Binary alloy on the bcc lattice, with V₁, V₂, V₃ and W

The infinite bcc lattice consists of the integer points (x, y, z) with all three coordinates even or all odd, with metric R² = x² + y² + z². Each site has an occupation n = 0 or 1, and H = Σ V nᵢnⱼ + Σ W nᵢnⱼnₖ, counting each pair once, with couplings labelled by symmetry class. A solute atom has n = 1, and a host atom n = 0. W acts on every image of the triangle (0,0,0), (2,0,0), (1,1,1) (12 per site).

class | R² | example | pairs per site
1 | 3 | (0,0,0) to (1,1,1) | 4
2 | 4 | (0,0,0) to (2,0,0) | 3
3 | 8 | (0,0,0) to (2,2,0) | 6

Bound the least energy per site E₀ at each concentration θ from 0 to 1, for (V₁, V₂, V₃, W) = (12, −9, 5, −4), (−10, 8, 3, 2) and (4, −2, 2, −1).

With spatial averages θ = ⟨n⟩, P = ⟨nᵢnⱼ⟩ and T = ⟨nᵢnⱼnₖ⟩, the energy per site is E = 4V₁P₁ + 3V₂P₂ + 6V₃P₃ + 12WT. An inequality that holds in every state of a small cluster can be averaged over all the cluster's symmetry images. That makes it a linear constraint on these moments in any configuration, periodic or not. Below, a, b, c, … are the values on a cluster's sites, in order, and brackets give the classes of their pairs. Coexisting domains of two structures attain the chord between their points (θ, E). Kanamori's method proves a chord to be E₀ by writing E minus the chord as a sum of nonnegative terms.

For (12, −9, 5, −4), E = 48P₁ − 27P₂ + 30P₃ − 48T. A search of periodic cells suggests these structures, with moments (θ, P₁, P₂, P₃, T):
I: the pure host; (0, 0, 0, 0, 0); E = 0
II: solute atoms only where 2x + z ≡ 0 mod 5 (5-site cell, space group I4/m); (1/5, 0, 1/15, 0, 0); E = −9/5
III: solute atoms only where z ≡ 0 mod 3 (3-site cell, C11b order); (1/3, 0, 2/9, 1/9, 0); E = −8/3
IV: the pure solute; (1, 1, 1, 1, 1); E = 3

On the triangle a (0,0,0), b (2,0,0), c (1,1,1) [ac, bc in class 1; abc in T], ⟨ac(1−b) + bc(1−a)⟩ = 2P₁ − 2T, so L₁ = P₁ − T ≥ 0.
On the 5-site cluster a (0,0,0), b (2,0,0), c (0,2,0), d (1,1,1), e (0,0,2), add these lines, whose means follow the arrows:
  a → θ
  2ad → 2P₁
  −(ab + ac + ae) → −3P₂
  bc + be + ce → 3P₃
  −(abd + acd + ade) → −3T
Over 2⁵ states the least sum is 0, so L₂ = θ + 2P₁ − 3P₂ + 3P₃ − 3T ≥ 0.
Chord I–II is exact, as E + 9θ = 21L₁ + 9L₂ + 9P₁ + 3P₃ ≥ 0.
On the centred tetrahedron a (0,0,0), b (2,2,0), c (1,1,1), d (2,0,2), e (0,2,2) [ac, bc, cd, ce in class 1; ab, ad, ae, bd, be, de in 3], the integer N = a+b+c+d+e has ⟨N⟩ = 5θ and ⟨N²⟩ = 5θ + 8P₁ + 12P₃, so (N−1)(N−2) ≥ 0 gives L₃ = 1 − 5θ + 4P₁ + 6P₃ ≥ 0.
Chord II–III is exact, as E − (−(13/2)θ − 1/2) = 21L₁ + 9L₂ + (1/2)L₃ + 7P₁ ≥ 0.
On (0,0,0), (2,0,0), (0,2,0) [ab, ac in 2; bc in 3], (b+c−a)(b+c−a−1) ≥ 0 gives L₄ = θ − 2P₂ + P₃ ≥ 0.
On a (1,1,−1), b (0,0,0), c (2,0,0), d (0,2,0), e (1,1,1), add:
  −2(a + c + d + e) → −8θ
  2(ac + ad + ce + de) + ab + be → 10P₁
  2ae → 2P₂
  2cd → 2P₃
  −(abc + abd + bce + bde) − 2(ace + ade) → −8T
Over 2⁵ states the least sum is −2, so L₅ = 1 − 4θ + 5P₁ + P₂ + P₃ − 4T ≥ 0.
Chord III–IV is exact, as E − ((17/2)θ − 11/2) = (19/2)L₁ + (11/2)L₂ + 8L₄ + (11/2)L₅ ≥ 0.

The formation energies E − 3θ are −12/5 (II) and −11/3 (III). A linear program at fixed θ also bounds E₀, starting from the range that the one-site moment leaves each term alone (Fréchet's inequalities). The table gives its bound at the θ of II and III as larger clusters are admitted, and the worst gap there, relative to the 59/9 by which III beats a random arrangement with the same θ, which has E = 35/9.

θ | 1/5 | 1/3 | gap
each term alone (Fréchet) | −15 | −25 | 341%
plus L on ≤ 3 sites | −27/10 | −9/2 | 28%
plus L on ≤ 5 sites | −9/5 | −8/3 | 0

For (−10, 8, 3, 2), E = −40P₁ + 24P₂ + 18P₃ + 24T. The candidates are:
I: θ = 0, E = 0
V: solute atoms only at (0,0,0), with periods (1,1,1), (−1,3,−1), (−1,−1,3) (4-site cell, space group R-3m); (1/4, 1/16, 0, 0, 0); E = −5/2
VI: solute atoms only at (0,0,−2), (1,1,−1), (2,−2,0), (0,0,0), (2,2,0), (2,6,0), (1,−3,1), (−1,−1,1), (3,−1,1), (1,1,1), (−1,3,1), (3,3,1), (0,−2,2), (2,0,2), (0,2,2), (0,6,2), (3,−1,3), (1,1,3), (−1,3,3), (2,0,4), (0,4,4), (0,2,8), with periods (4,0,−4), (1,5,5), (1,−5,5) (60-site cell, space group C2/c); (11/30, 19/120, 1/18, 5/36, 1/36); E = −11/6
VII: solute atoms only where x − z ≡ 0 mod 4 (2-site cell, space group Cmmm); (1/2, 1/4, 1/6, 1/6, 1/12); E = −1
VIII: host atoms only where x + y + z ≡ 0 mod 3 (3-site cell, space group P-3m1); (2/3, 5/12, 1/3, 1/2, 1/6); E = 13/3
IX: host atoms only at (0,0,0), with periods (1,1,1), (−1,3,−1), (−1,−1,3) (4-site cell, space group R-3m); (3/4, 9/16, 1/2, 1/2, 3/8); E = 15/2
X: host atoms only at (0,0,0), with periods (2,2,2), (2,−2,2), (−2,2,2) (8-site cell, space group Im-3m); (7/8, 3/4, 3/4, 3/4, 5/8); E = 33/2
IV: θ = 1, E = 26

On the octahedron a (1,1,−1), b (0,0,0), c (2,0,0), d (0,2,0), e (2,2,0), f (1,1,1) [ab, ac, ad, ae, bf, cf, df, ef in 1; af, bc, bd, ce, de in 2; be, cd in 3], N = b+c+d+e−a−f has ⟨N⟩ = 2θ and ⟨N²⟩ = 6θ − 16P₁ + 10P₂ + 4P₃, so N(N−1) ≥ 0 gives L₆ = 2θ − 8P₁ + 5P₂ + 2P₃ ≥ 0.
On the octahedron a (1,1,−1), b (0,0,0), c (2,0,0), d (0,2,0), e (2,2,0), f (1,1,1), add:
  a + f → 2θ
  −(ab + ac + ad + ae + bf + cf + df + ef) → −8P₁
  −af → −P₂
  be + cd → 2P₃
  abc + abd + abf + ace + acf + ade + adf + aef + bcf + bdf + cef + def → 12T
Over 2⁶ states the least sum is 0, so L₇ = 2θ − 8P₁ − P₂ + 2P₃ + 12T ≥ 0.
Chord I–V is exact, as E + 10θ = (29/6)L₆ + (1/6)L₇ + 8P₃ + 22T ≥ 0.
On the square a (0,0,0), b (2,0,0), c (0,2,0), d (2,2,0) [ab, ac, bd, cd in 2; ad, bc in 3], N = a+b+c+d has ⟨N⟩ = 4θ and ⟨N²⟩ = 4θ + 8P₂ + 4P₃, so (N−1)(N−2) ≥ 0 gives L₈ = 1 − 4θ + 4P₂ + 2P₃ ≥ 0.
On the sites of L₂, add:
  2d − (a + b + c + e) → −2θ
  −(bd + cd + de) − 2ad → −5P₁
  ab + ac + ae → 3P₂
  bc + be + ce → 3P₃
  abd + acd + ade → 3T
Over 2⁵ states the least sum is −1, so L₉ = 1 − 2θ − 5P₁ + 3P₂ + 3P₃ + 3T ≥ 0.
On the sites of L₇, add:
  2(a + f) − (b + c + d + e) → 0
  −(ab + ac + ad + ae + bf + cf + df + ef) → −8P₁
  bc + bd + ce + de − 4af → 0, in class 2
  be + cd → 2P₃
  2(abf + acf + adf + aef) → 8T
Over 2⁶ states the least sum is −1, so L₁₀ = 1 − 8P₁ + 2P₃ + 8T ≥ 0.
Chord V–VI is not proved: E − ((40/7)θ − 31/7) = (44/21)L₆ + (4/3)L₇ + 2L₈ + (16/7)L₉ + (1/7)L₁₀ ≥ 0 falls 1/2 short.
Chord VI–VII is not proved: E − ((25/4)θ − 14/3) = (37/18)L₆ + (43/36)L₇ + (101/48)L₈ + (13/6)L₉ + (19/48)L₁₀ ≥ 0 falls 13/24 short, at moments (4/9, 2/9, 1/9, 1/6, 1/18) for which no structure was found.
On the sites of L₈, N = a+b+c+d has ⟨N⟩ = 4θ and ⟨N²⟩ = 4θ + 8P₂ + 4P₃, so (N−2)(N−3) ≥ 0 gives L₁₁ = 3 − 8θ + 4P₂ + 2P₃ ≥ 0.
On the sites of L₇, add:
  2(a + f) − (b + c + d + e) → 0
  −(ab + ac + ad + ae + bf + cf + df + ef) → −8P₁
  bc + bd + ce + de − 2af → 2P₂
  be + cd → 2P₃
  abf + acf + adf + aef → 4T
Over 2⁶ states the least sum is −1, so L₁₂ = 1 − 8P₁ + 2P₂ + 2P₃ + 4T ≥ 0.
Chord VII–VIII is exact, as E − (32θ − 17) = L₁₀ + 4L₁₁ + 4L₁₂ ≥ 0.
On a (0,0,0), b (2,0,0), c (0,2,0), d (2,2,0), e (1,1,1) [ae, be, ce, de in 1; ab, ac, bd, cd in 2; ad, bc in 3], N = a+b+c+d+e has ⟨N⟩ = 5θ and ⟨N²⟩ = 5θ + 8P₁ + 8P₂ + 4P₃, so (N−3)(N−4) ≥ 0 gives L₁₃ = 6 − 15θ + 4P₁ + 4P₂ + 2P₃ ≥ 0.
Chord VIII–IX is exact, as E − (38θ − 21) = L₁₁ + 6L₁₂ + 2L₁₃ ≥ 0.
On (0,0,0), (2,2,0) [in class 3], L₁₄ = ⟨(1−a)(1−b)⟩ = 1 − 2θ + P₃ ≥ 0.
On (0,0,0), (2,0,0) [in class 2], L₁₅ = ⟨(1−a)(1−b)⟩ = 1 − 2θ + P₂ ≥ 0.
On (0,0,0), (1,1,1) [in class 1], L₁₆ = ⟨(1−a)(1−b)⟩ = 1 − 2θ + P₁ ≥ 0.
On the sites of L₁, L₁₇ = ⟨c(1−a)(1−b)⟩ = θ − 2P₁ + T ≥ 0.
On a (1,1,−1), b (0,0,0), c (2,0,0), d (0,2,0), e (1,−1,1), f (−1,1,1), g (1,1,1), k (0,0,2), l (2,2,2), add:
  3(b + g) + 2l − (c + d + k) − 3(a + e + f) → −4θ
  −(ab + ac + ad + be + bf + ce + df + ek + fk) − 2(bg + cg + dg + gk) → −17P₁
  −(ag + eg + fg) − 2(bc + bd + bk) → −9P₂
  2(ae + af + ef) + cd + ck + dk → 9P₃
  ak + cf + de − (al + el + fl) → 0, in a further class 4, with R² = 11
  abc + abd + acg + adg + bce + bcg + bdf + bdg + bek + bfk + bgk + ceg + dfg + egk + fgk → 15T
Over 2⁹ states the least sum is −7, so L₁₈ = 7 − 4θ − 17P₁ − 9P₂ + 9P₃ + 15T ≥ 0.
Chord IX–X is not proved: E − (72θ − 326/7) = (90/7)L₁₄ + (204/7)L₁₅ + (4/7)L₁₆ + (108/7)L₁₇ + (4/7)L₁₈ ≥ 0 falls 1/14 short, at moments (6/7, 5/7, 5/7, 5/7, 4/7) for which no structure was found.
Chord X–IV is exact, as E − (76θ − 50) = 18L₁₄ + 24L₁₅ + 8L₁₆ + 24L₁₇ ≥ 0.
The formation energies E − 26θ are −9 (V), −341/30 (VI), −14 (VII), −13 (VIII), −12 (IX) and −25/4 (X). At θ = 1/2 the linear program's bound, with Fréchet's inequalities always kept, drops from −1 to −27/25 without L₁₀ and −9/7 without L₁₂. No other single L matters there.

For (4, −2, 2, −1), E = 16P₁ − 6P₂ + 12P₃ − 12T. The candidates are:
I: θ = 0, E = 0
II: θ = 1/5, E = −2/5
III: θ = 1/3, E = 0
XI: solute atoms only where z ≡ 0, 1 mod 4 (4-site cell, B11 order); (1/2, 1/4, 1/3, 1/6, 1/6); E = 2
XII: host atoms only at (1,1,−1), (0,0,0), (0,0,2), (1,1,3), (3,1,3), (0,0,6), with periods (0,2,0), (4,0,0), (1,1,7) (14-site cell, space group C2/m); (4/7, 2/7, 17/42, 11/42, 4/21); E = 3
IV: θ = 1, E = 10

Chord I–II is exact, as E + 2θ = 6L₁ + 2L₂ + 6P₁ + 6P₃ ≥ 0.
Chord II–III is exact, as E − (3θ − 1) = 6L₁ + 2L₂ + L₃ + 2P₁ ≥ 0.
On the sites of L₂, add:
  −(b + c + d + e) → −4θ
  ad + bd + cd + de → 4P₁
  bc + be + ce → 3P₃
  −(abd + acd + ade) → −3T
Over 2⁵ states the least sum is −1, so L₁₉ = 1 − 4θ + 4P₁ + 3P₃ − 3T ≥ 0.
On the sites of L₂, add:
  2a − (b + c + d + e) → −2θ
  ad + bd + cd + de → 4P₁
  −(ab + ac + ae) → −3P₂
  bc + be + ce → 3P₃
  −(abd + acd + ade) → −3T
Over 2⁵ states the least sum is −1, so L₂₀ = 1 − 2θ + 4P₁ − 3P₂ + 3P₃ − 3T ≥ 0.
Chord III–XI is exact, as E − (12θ − 4) = 2L₁₉ + 2L₂₀ ≥ 0.
On a (0,0,0), b (2,0,0), c (0,2,0), d (2,2,0), e (1,1,1), f (0,0,2), g (2,2,2), add:
  −2(b + c + e + f + g) → −10θ
  2(be + ce) + ae + de + ef + eg → 8P₁
  bc + bf + bg + cf + cg + fg → 6P₃
  −(abe + ace + aef + bde + cde + deg) → −6T
Over 2⁷ states the least sum is −3, so L₂₁ = 3 − 10θ + 8P₁ + 6P₃ − 6T ≥ 0.
Chord XI–XII is exact, as E − (14θ − 5) = 2L₂₀ + L₂₁ ≥ 0.
On the tetrahedron a (0,0,0), b (2,0,0), c (0,2,0), d (0,0,2) [ab, ac, ad in 2; bc, bd, cd in 3], N = b+c+d−a has ⟨N⟩ = 2θ and ⟨N²⟩ = 4θ − 6P₂ + 6P₃, so (N−1)(N−2) ≥ 0 gives L₂₂ = 1 − θ − 3P₂ + 3P₃ ≥ 0.
On a (0,0,0), b (2,0,0), c (0,2,0), d (2,2,0), e (1,1,1), f (0,0,2), g (2,0,2), k (0,2,2), add:
  −(b + c + e + f) − 2(d + g + k) → −10θ
  be + ce + de + ef + eg + ek → 6P₁
  −(ab + ac + af) → −3P₂
  ad + ag + ak + bc + bf + cf + dg + dk + gk → 9P₃
  −(bde + beg + cde + cek + efg + efk) → −6T
Over 2⁸ states the least sum is −4, so L₂₃ = 4 − 10θ + 6P₁ − 3P₂ + 9P₃ − 6T ≥ 0.
On the sites of L₁₈, add:
  g + l − 3(a + c + d + e + f + k) → −16θ
  4bg + ac + ad + ce + df + ek + fk + gl → 11P₁
  −(ag + eg + fg) → −3P₂
  2(ae + af + ef) + cd + ck + dk → 9P₃
  ak + cf + de − (al + el + fl) → 0, in class 4
  −(abg + bcg + bdg + beg + bfg + bgk) → −6T
Over 2⁹ states the least sum is −6, so L₂₄ = 6 − 16θ + 11P₁ − 3P₂ + 9P₃ − 6T ≥ 0.
On a (0,−2,0), b (−2,0,0), c (0,0,0), d (2,0,0), e (0,2,0), f (−1,−1,1), g (1,−1,1), k (−1,1,1), l (1,1,1), m (0,0,2), add:
  2c − 3(a + b + d + e + f + g + k + l) − 6m → −28θ
  3(cf + cg + ck + cl) + af + ag + bf + bk + dg + dl + ek + el + fm + gm + km + lm → 24P₁
  fg + fk + gl + kl − (ac + bc + cd + ce) − 2cm → −2P₂
  2(am + bm + dm + em) + ab + ad + be + de → 12P₃
  −(acf + acg + bcf + bck + cdg + cdl + cek + cel + cfg + cfk + cfm + cgl + cgm + ckl + ckm + clm) → −16T
Over 2¹⁰ states the least sum is −10, so L₂₅ = 5 − 14θ + 12P₁ − P₂ + 6P₃ − 8T ≥ 0.
On a (1,1,−1), b (0,0,0), c (2,0,0), d (0,2,0), e (2,2,0), f (1,−1,1), g (−1,1,1), k (1,1,1), l (0,0,2), m (2,0,2), add:
  −(b + c + k) − 3(a + d + f + g + l) → −18θ
  8bk + 3(ek + km) + 2(ac + cf) + ad + dg + dk + fl + gl + kl − (ae + ck + fm) → 21P₁
  −(ak + bc + fk + gk) − 2(ce + cm) → −8P₂
  2(af + ag + em + fg) + be + bm + cd + cl + dl → 13P₃
  2cg + al + df − (am + ef + eg + gm) → 0, in class 4
  −(bck + cek + ckm + dek + klm) − 2(abk + bdk + bfk + bgk + bkl) → −15T
Over 2¹⁰ states the least sum is −7, so L₂₆ = 7 − 18θ + 21P₁ − 8P₂ + 13P₃ − 15T ≥ 0.
Chord XII–IV is not proved: E − ((49/3)θ − 6731/1059) = (13/353)L₂₂ + (425/1059)L₂₃ + (8/353)L₂₄ + (46/353)L₂₅ + (198/353)L₂₆ ≥ 0 falls 8/353 short, at moments (221/353, 124/353, 165/353, 121/353, 90/353) for which no structure was found.
The formation energies E − 10θ are −12/5 (II), −10/3 (III), −3 (XI) and −19/7 (XII).

The searches whose results were kept took 5 s.